Certified correlations of the spin-(1, 3/2) Heisenberg sawtooth chain

Each cell n ∈ ℤ has spins aₙ and bₙ of lengths 1 and 3/2 (ħ = 1), and

H = Σₙ [aₙ·bₙ + bₙ·aₙ₊₁ + aₙ·aₙ₊₁].

Bound the mean of O = aₙ·bₙ₊₁, averaged over n, in every ground state, and then other correlations.

Bounds are rounded outwards (lower ones down, upper ones up). Widths come from the printed bounds.

The spectrum of O runs from −2.5 to 1.5. A matrix-product state of bond dimension χ = 48 has energy at most U = −3.1853 per cell. A ground state of H is a trial state for H + tΣₙO, so if that operator's energy is at least L(t), then t⟨O⟩ ≥ L(t) − U.

For t = 0.25, that operator is the sum of the translates of

K = 0.488 a₁·b₁ + 0.512 a₂·b₂ + b₁·a₂ + a₁·a₂ + 0.25 a₁·b₂.

The lowest sectors of K begin at −3.577 for total spin 1, −3.576 for 2 and −3.056 for 3. So ⟨O⟩ ≥ (−3.577 + 3.1853)/0.25 ≥ −1.567.

For t = −0.25, take

K = 0.3 a₁·b₁ + 0.7 a₂·b₂ + 0.6 b₁·a₂ + 0.4 b₂·a₃ + 0.4 a₁·a₂ + 0.6 a₂·a₃ − 0.25 a₁·b₂.

The lowest sectors of K begin at −3.255 for total spin 0, −3.409 for 1 and −3.403 for 2. So ⟨O⟩ ≤ (−3.409 + 3.1853)/(−0.25) ≤ 0.895.

Averaged over translations, any state's density matrix on the consecutive sites a₁, b₁, a₂, b₂, a₃, b₃ (written a₁…b₃) has equal marginals on its first and last four spins. Minimizing the energy over all such matrices, at round values of t picked with hindsight from the optimization below, gives:

t | L(t) | ⟨O⟩
−0.2 | −3.2641 | ≤ 0.394
−0.1 | −3.1929 | ≤ 0.076
−0.05 | −3.1886 | ≤ 0.066
0.05 | −3.2175 | ≥ −0.644
0.1 | −3.2434 | ≥ −0.581
0.2 | −3.3186 | ≥ −0.667

With t optimized for each side, and shown rounded, the interval closes as follows. Each row rests on separate certificates, which are not printed. Widths are fractions of the operator's spectral range.

best cluster tried of each length, by L(0) | L(0) | best t (lower, upper) | ⟨O⟩ | width | time
a₁…b₂ | −3.343 | 0.209, −0.4464 | −1.524 to 1.345 | 72% | 0.1 s
a₁…a₃ | −3.204 | 0.094, −0.066 | −1.220 to 0.508 | 43% | 0.2 s
a₁…b₃ | −3.200 | 0.0956, −0.072 | −0.581 to 0.033 | 15% | 1 s

Without any U, a₁…b₃ allows −2.5 to 1.5; with U = −2.12499 (χ = 1), −2.221 to 1.5; with U = −3.063 (χ = 2), −1.195 to 1.005; with U = −3.161 (χ = 4), −0.773 to 0.318.

The same method bounds other means. The last two columns, from the density matrix that gives L(0) and from the trial state, are uncertified.

operator | spectral range | proved on a₁…b₃ | width | at L(0) | trial state
aₙ·bₙ | 4 | −2.000 to −1.584 | 10% | −1.810 | −1.808
aₙ·aₙ₊₁ | 3 | 0.215 to 0.557 | 11% | 0.414 | 0.430
(aₙ·bₙ)² | 5.25 | 3.562 to 4.624 | 20% | 4.106 | 4.078
bₙ·bₙ₊₁ | 6 | 1.082 to 1.624 | 9.0% | 1.418 | 1.415
aₙ·bₙ₊₁ | 4 | −0.581 to 0.033 | 15% | −0.297 | −0.387
aₙ·aₙ₊₂ | 3 | −0.392 to 0.372 | 25% | −0.112 | 0.143
bₙ·bₙ₊₂ | 6 | −0.719 to 1.330 | 34% | 0.241 | 0.732

These averages over n have consequences. The spins aₙ and bₙ are entangled for at least some n, as −1.584 < −1.5, the limit for separable states. The term aₙ·aₙ₊₁ has a positive mean energy, at least 0.215. The signs of ⟨aₙ·bₙ₊₁⟩, ⟨aₙ·aₙ₊₂⟩ and ⟨bₙ·bₙ₊₂⟩ stay open.